Choosing moments to bound the energy of a five-site piece of the square lattice in the attractive Hubbard model

The sites, with one orbital each, lie on a square grid:

 1   2   3
 4   5

The five nearest-neighbour bonds are 1–2–3, 4–5, 1–4 and 2–5. The Hamiltonian is H = −Σ tᵢⱼhᵢⱼ + U Σ nᵢ↑nᵢ↓, where hᵢⱼ = Σσ (c†ᵢσ cⱼσ + h.c.) hops along a bond. The hopping tᵢⱼ is −0.2 on the diagonals 1–5, 2–4 and 3–5, and 1 on the other bonds, with U = −6.

E₀ is the lowest energy of this finite lattice model with three electrons. Which of 10 families of constraints raise a lower bound on it most?

Bounds are rounded outwards (lower ones down, upper ones up), and in the table of candidates, shares between 1.5% and 2% are rounded down. Unless stated otherwise, gaps and percentages come from the printed numbers.

The one-electron levels are −1.906, −0.810, −0.200, 0.547 and 2.369, so three free electrons leave an open shell, with one in the orbital at −0.810, at a total of −4.62. With the interaction, the best determinant found gives E₀ ≤ −8.2484, and a numerical eigenvector of spin 1/2 over 50 determinants gives E₀ ≤ −8.7714. Their difference, 0.5230, serves as the correlation energy.

A ground state chosen with total Sᶻ = ½ makes the matrix ⟨A†B⟩ positive semidefinite for A, B in any list of operators, and has ⟨A†(Σnᵢ − 3)⟩ = ⟨A†(Sᶻ − ½)⟩ = 0, so the least ⟨H⟩ under these conditions is a lower bound. The first list has 1, cᵢσ, nᵢ, nᵢ↑nᵢ↓, cᵢ↑cᵢ↓, the spins Sᵢ and their adjoints. Operators that lead to an impossible sector are set to annihilate the state. There are 145 unknown moments, and the bound is −10.6217, which up to rounding is the free value plus U for one pair. No state has the optimal moments found. They make site 1 empty, single and double with probabilities p₀ = 0.766, p₁ = 0.007 and p₂ = 0.227, for which Cauchy–Schwarz limits √(⟨h₁₂⟩² + ⟨h₁₄⟩²) to √(8p₁)(√p₀ + √p₂) = 0.32, yet they have √(1.017² + 0.907²) = 1.36.

At site 1 the equations of motion are
  [c₁↑, H] = −c₂↑ − c₄↑ + 0.2c₅↑ − 6n₁↓c₁↑,
  [n₁↓c₁↑, H] = −6n₁↓c₁↑ − (n₁↓c₂↑ − S⁻₁c₂↓ + c†₂↓c₁↑c₁↓) − (n₁↓c₄↑ − S⁻₁c₄↓ + c†₄↓c₁↑c₁↓) + 0.2(n₁↓c₅↑ − S⁻₁c₅↓ + c†₅↓c₁↑c₁↓).
They suggest some of these 10 candidates, each taken together with adjoints, spin-rotated images and i ↔ j:
- Hubbard operators: nᵢ↓cᵢ↑ on the 5 sites
- bond hops: c†ᵢσ cⱼσ′ on the 5 nearest-neighbour bonds
- spin-dressed electrons: Sᶻᵢcⱼ↑ + S⁻ᵢcⱼ↓ on the 5 nearest-neighbour bonds
- pair-dressed holes: c†ⱼ↓cᵢ↑cᵢ↓ on the 5 nearest-neighbour bonds
- spin-3/2 operators: S⁺ᵢcⱼ↓ on the 5 nearest-neighbour bonds
- spin twists: Sᵢ×Sⱼ on the 5 nearest-neighbour bonds
- distant charge dressings: nᵢcₖ↑ on the 4 pairs i, k two bonds apart
- distant pair dressings: c†ₖ↓cᵢ↑cᵢ↓ on the 4 pairs i, k two bonds apart
- two-site density matrices: ρ ⪰ 0 on the 5 nearest-neighbour bonds
- three-site density matrices: ρ ⪰ 0 on the 6 connected triples

Each round tries every candidate left. The table gives the share of the remaining gap that it closes, and the best is kept. A row ends when its family is kept. We stop after six rounds. Figures for sets whose bounds aren't printed use unrounded values.

candidate | round 1 | round 2 | round 3 | round 4 | round 5 | round 6
Hubbard operators | 63% | 58%
bond hops | 59% | 22% | 20% | 29% | 28% | 36%
spin-dressed electrons | 36% | 25% | 9% | 35% | 48%
pair-dressed holes | 0% | 38% | 36% | 48%
spin-3/2 operators | 2% | 22% | 23% | 33% | 44% | 61%
spin twists | 0% | 2% | 1% | 1.8% | <0.1% | 0%
distant charge dressings | 0.3% | 12% | 44%
distant pair dressings | 0% | 12% | 17% | 22% | 29% | 40%
two-site density matrices | 62% | 0% | 0% | 0% | 0% | 0%
three-site density matrices | 83%

round | added | moments | largest block | seconds for the kept set | E₀ ≥ | gap/correlation energy
1 | three-site density matrices | 1189 | 14 | 3.6 | −9.0922 | 61%
2 | Hubbard operators | 1195 | 14 | 3.7 | −8.9057 | 26%
3 | distant charge dressings | 1271 | 18 | 4.9 | −8.8465 | 14%
4 | pair-dressed holes | 1374 | 28 | 4.5 | −8.8106 | 7.5%
5 | spin-dressed electrons | 1538 | 38 | 5.0 | −8.7918 | 3.9%
6 | spin-3/2 operators | 1759 | 48 | 9.1 | −8.7794 | 1.5%

The pair-dressed holes work together with the three-site density matrices: they raise the bound by under 0.001 in round 1, but by 0.121 in round 2. Once the three-site density matrices are in, the gain from Hubbard operators falls from 1.171 to 0.1865. Leaving one family out of the final set multiplies its gap by 16 (three-site density matrices), 7.2 (Hubbard operators), 5.8 (distant charge dressings), 3.1 (pair-dressed holes), 2.8 (spin-dressed electrons) and 2.6 (spin-3/2 operators).

Here are some uncertified moments of the optima found, beside the trial state's.

moment | round 1 | round 2 | round 6 | trial state
⟨n₁⟩ | 0.632 | 0.564 | 0.417 | 0.402
⟨n₂⟩ | 0.855 | 0.916 | 1.085 | 1.115
⟨n₃⟩ | 0.192 | 0.285 | 0.399 | 0.402
⟨n₄⟩ | 0.674 | 0.629 | 0.579 | 0.583
⟨n₅⟩ | 0.646 | 0.606 | 0.520 | 0.499
⟨n₁↑n₁↓⟩ | 0.191 | 0.165 | 0.109 | 0.105
⟨n₂↑n₂↓⟩ | 0.270 | 0.298 | 0.368 | 0.380
⟨n₃↑n₃↓⟩ | 0.037 | 0.069 | 0.104 | 0.106
⟨n₄↑n₄↓⟩ | 0.200 | 0.180 | 0.145 | 0.142
⟨n₅↑n₅↓⟩ | 0.199 | 0.184 | 0.153 | 0.144
⟨h₁₂⟩ | 0.852 | 0.784 | 0.767 | 0.763
⟨h₁₄⟩ | 0.769 | 0.696 | 0.612 | 0.615
⟨h₂₃⟩ | 0.615 | 0.715 | 0.874 | 0.895
⟨h₂₅⟩ | 0.819 | 0.739 | 0.660 | 0.654
⟨h₄₅⟩ | 0.789 | 0.740 | 0.750 | 0.751
⟨S₁·S₂⟩ | −0.024 | −0.023 | −0.023 | −0.024
⟨S₁·S₄⟩ | −0.018 | −0.017 | −0.016 | −0.016
⟨S₂·S₃⟩ | −0.020 | −0.024 | −0.028 | −0.029
⟨S₂·S₅⟩ | −0.021 | −0.020 | −0.018 | −0.018

The mean occupations per one-electron orbital, each rounded on its own, are:

level | round 1 | round 2 | round 6 | trial state
−1.906 | 1.669 | 1.625 | 1.633 | 1.639
−0.810 | 0.672 | 0.756 | 0.882 | 0.902
−0.200 | 0.516 | 0.409 | 0.212 | 0.184
0.547 | 0.122 | 0.132 | 0.152 | 0.151
2.369 | 0.021 | 0.078 | 0.120 | 0.124

With the multipliers checked in interval arithmetic, the families kept give −8.7794 ≤ E₀ ≤ −8.7714. For other values of U, here is the bracket with the first list and Hubbard operators, and the share of it that one more family closes.

U | −8 | −2 | 1 | 2 | 4 | 8 | 16
E₀ ≤ | −10.574 | −5.659 | −4.273 | −4.020 | −3.706 | −3.428 | −3.248
E₀ ≥ | −11.352 | −5.869 | −4.313 | −4.139 | −3.970 | −3.851 | −3.782
bond hops | 13% | 32% | 47% | 39% | 29% | 27% | 25%
spin-dressed electrons | 22% | 39% | 67% | 69% | 71% | 71% | 70%
pair-dressed holes | 27% | 38% | 36% | 33% | 24% | 15% | 8%
spin-3/2 operators | 33% | 40% | 35% | 32% | 24% | 16% | 12%
spin twists | 0% | 0% | 0% | 0% | 0% | 0% | 0%
distant charge dressings | 22% | 27% | 31% | 25% | 17% | 12% | 9%
distant pair dressings | 22% | 36% | 28% | 24% | 14% | 7% | 3%
two-site density matrices | 43% | 44% | 38% | 36% | 30% | 24% | 20%
three-site density matrices | 79% | 87% | 87% | 86% | 86% | 86% | 85%